Zero-point energy of ¹³³Cs²⁴Mg from local energies

The ²Σ⁺ state of ¹³³Cs²⁴Mg, not rotating and with electron spin ignored, is modelled in cm⁻¹ on the whole line by

H = −1.004 d²/dx² + V, V = 380y² + 34y³ + 8y⁴, y = 1 − e⁻ˣ < 1.

Here x = 1.1(r − 4.676) for a bond length r in Å, and the reduced mass 20.318 u gives the kinetic coefficient K = 1.004. V was fitted to CCSD(T)/def2-TZVPP energies from 4.08 to 5.49 Å (rms error 0.2 cm⁻¹ about its unrounded minimum) and made to keep a single well outside that range; the rounded numbers define H.

Enclose the lowest eigenvalue E₀, and test the spectroscopic formulas for ¹³³Cs²⁴Mg against it. All claims are about this model, not about experiment.

Bounds, including any figure marked "at least", are rounded outwards (lower ones down, upper ones up). Slacks and percentages come from the printed numbers.

Expanding, V = 380(x² − 0.9105x³ + 0.4702x⁴ + …). Perturbation theory then gives levels Y₀₀ + ωₑ(v + ½) − ωₑxₑ(v + ½)², with ωₑ = 2√(1.004·380) = 39.0650739, ωₑxₑ = 0.8526178 and Dunham's constant Y₀₀ = −0.0050608.

A Morse curve D(y − η)² has levels (2v + 1)√(KD)(1 − η) − K(v + ½)². With D = 345.09 and η = −0.0038, V minus that curve is about −0.004983 − 2.623y + 34.91y² + 34y³ + 8y⁴, which is at least −0.053 (lowest at y = 0.036). So

E₀ ≥ √(1.004·345.09)·1.0038 − 1.004/4 − 0.053 ≥ 18.38.

For A = d/dx + W(y), H = K A†A + U with U = V − KW² + K(1 − y)dW/dy, so E₀ ≥ min U. A linear W repeats the Morse comparison. A term wy² in W would cancel the 34y³ at w ≈ 0.871, and keeps U bounded below for |w| < √(8/1.004) = 2.82. Take

W = −0.45526 + 19.44y + 0.868y²,
U ≈ 19.30967 − 0.003505y − 0.3747y² + 0.1172y³ + 7.244y⁴.

U has minima 19.30489 at y = −0.165 and 19.30474 at y = 0.157, so E₀ ≥ 19.3047. That removes 99% of the Morse bound's slack. It is still 0.0096 under the best upper bound below, 19.3142531. In an uncertified grid solution the discarded K⟨A†A⟩ accounts for 1.5×10⁻⁵ cm⁻¹, and the rest is the mean of U above the bound.

From above, take φ = exp(−19.03x − 19.46e⁻ˣ). Integrating by parts, 38.92⟨yⁿ⁺¹⟩ = (0.86 − n)⟨yⁿ⟩ + n⟨yⁿ⁻¹⟩, so ⟨y⟩ = 0.02210, ⟨y²⟩ = 0.02561425, ⟨y³⟩ = 0.00038523 and ⟨y⁴⟩ = 0.0019532. The kinetic energy is 1.004·19.03/2, and

E₀ ≤ ⟨H⟩ ≈ 9.553060 + 9.733414 + 0.013098 + 0.015626, at most 19.31520.

The local energy Hφ/φ ≈ 19.352 − 2.735y − 0.2064y² + 34y³ + 8y⁴ has variance σ² = 0.11277. Also V ≥ 347(y + 0.01)² − 0.4, which puts E₁ above 53.89. Temple's inequality, E₀ ≥ ⟨H⟩ − σ²/(E₁ − ⟨H⟩), then lowers ⟨H⟩ by 0.11277/(53.89 − 19.31520) ≈ 0.003262, to E₀ ≥ 19.31193.

Now multiply φ by a polynomial F(y). Any positive ψ gives Barta's bound E₀ ≥ min Hψ/ψ, which is the factorization with W = −ψ′/ψ; a linear program chooses F for it. Temple's bound uses the F of lowest energy (Ritz's). Each slack is the distance below 19.3142531, relative to the anharmonic shift |E₀ − ωₑ/2| = 0.218.

degree ≤ | Barta | slack | Temple | slack | Ritz (upper) | time
0 | −249.31 | 123000% | 19.31193 | 1.1% | 19.31520 | 200 ms
2 | 18.03 | 589% | 19.3123 | 0.90% | 19.31512 | 300 ms
4 | 19.264 | 23% | 19.314211 | 0.019% | 19.3142619 | 400 ms
6 | 19.3111 | 1.4% | 19.3142526 | 0.00023% | 19.3142531 | 600 ms
8 | 19.31412 | 0.061% | 19.3142530 | 4.6×10⁻⁵% | 19.3142531 | 1.0 s

Barta's certificate for degree ≤ 6 is F = 1 + 0.02576y + 0.0221y² − 0.2737y³ − 0.26y⁴ − 0.182y⁵. Its local energy dips to 19.31152 at y = −0.341, 19.31118 at y = −0.040 and 19.31122 at y = 0.221, while φ has an rms width of 0.16 in y. Sturm's theorem shows that neither F nor (H − 19.3111)(Fφ)/φ has a root with y ≤ 1.

Barta's bound passes Temple's for φ alone at degree 8. For ¹³³Cs²⁴Mg the best enclosure is 19.3142530 ≤ E₀ ≤ 19.3142531 cm⁻¹. Hence ωₑ/2 = 19.533 is too high by at least 0.21, ωₑ/2 − ωₑxₑ/4 = 19.31938 is too high by at least 0.0051 and ωₑ/2 − ωₑxₑ/4 + Y₀₀ = 19.3143217 is too high by at least 6.8×10⁻⁵.

Gaps and ratios use the printed bounds unless stated. Intermediate decimals and uncertified values are each rounded from full precision. The final lower bound is the table's at degree 8, and the worked certificates are lower rungs.